The hyperfine ground state of a manganese ion with 17 nuclei

A spin 5/2, S₁, has H = Σ A S₁·I (model values, MHz) with 1 × ⁵⁵Mn (I = 5/2, A = 24), 4 × ¹H (I = 1/2, A = 20) and 12 × ¹⁹F (I = 1/2, A = −1). Bound the lowest energy E₀.

Bounds are rounded outwards (lower ones down, upper ones up), term by term in the sums for δ. Errors come from the printed bounds.

E₀ is at least the sum of the minima of H's parts, and for spins a ≤ b a dot product lies between −a(b+1) and ab. Nucleus by nucleus, E₀ ≥ −24×(5/2)×(5/2 + 1) − 4×20×(1/2)×(5/2 + 1) − 12×1×(5/2)×(1/2) = −365.

Call the groups' total spins S₂ to S₄. A star of bonds has no sign problem, so by Perron–Frobenius the ground state has each at its largest size, K = 5/2 for S₂, 4×1/2 = 2 for S₃ and 12×1/2 = 6 for S₄. Lieb–Mattis gives its total spin, S = |5/2 + 2 − 6 − 5/2| = 4. The collinear state gives E₀ ≤ −(5/2)×(24×5/2 + 20×2 + 1×6) = −265, and group by group E₀ ≥ −24×(5/2)×(5/2 + 1) − 20×2×(5/2 + 1) − 1×(5/2)×6 = −365.

Slice the couplings into nested layers, each with one coupling to a sum of spins S(…):
  4 S₁·S₂ ≥ −4×(5/2)×(5/2 + 1) = −35
  20 S₁·S(2,3) ≥ −20×(5/2)×(9/2 + 1) = −275
  −S₁·S₄ ≥ −1×(5/2)×6 = −15
So E₀ ≥ −325.

The negative couplings give at least −15, and the positive ones can be treated better. Split S₁ into 5 spins 1/2, and minimize each alone. For spin 1/2 and A > 0 the ground state has every group up and the central spin down, mixed with single flip-flops. Its energy is −ΣAK/2 − δ, where the secular equation reads δ = Σ A²K/(2ΣAK + 2δ − A). Here 2ΣAK = 200 and A²K = 24²×5/2 = 1440, 20²×2 = 800. The right side falls with δ, so upper and lower bounds alternate, starting from half the largest A:
  δ ≤ 12 gives δ ≥ 1440/200 + 800/204 ≥ 7.2 + 3.92 = 11.12
  δ ≥ 11.12 gives δ ≤ 1440/198.24 + 800/202.24 ≤ 7.27 + 3.96 = 11.23
So E₀ ≥ −15 − 5×(200/4 + 11.23) = −321.15.

From above, couple spins of sizes a and b to c (a ⊗ b → c), step by step. In a coupled state Sᵢ acts as gᵢS(X) (projection theorem), with g = 1 at first. Joining X to Y adds the energy G times the product S(X)·S(Y), where G = Σ A gᵢgⱼ over the bonds between them:
  Align S(2,3) to 9/2: g = 4/9 for spin 2 and 5/9 for spin 5/2.
  S₁ with S(2,3), 5/2 ⊗ 9/2 → 2: product (6 − 8.75 − 24.75)/2 = −13.75, G = 24×(5/9) + 20×(4/9) = 200/9, energy −2750/9; g scales by (8.75 − 13.75)/6 = −5/6 and 11/6.
  S(1,2,3) with S₄, 2 ⊗ 6 → 4: product (20 − 6 − 42)/2 = −14, G = −1×(−5/6) = 5/6, energy −35/3.
So E₀ ≤ −2750/9 − 35/3 = −2855/9, with S = 4.

Diagonalizing 145 states certifies −317.86 ≤ E₀ ≤ −317.85 MHz. Measured from the upper end, and relative to the 52.85 that it gains below the collinear state, the errors are 89% for nuclei, 89% for groups, 14% for layers, 6.2% for δ and 1.2% for the coupled state. At total Sᶻ = 4, ⟨Sᶻ⟩ ≈ 1.486 for S₁, −1.686 for S₂, −1.397 for S₃ and 5.597 for S₄.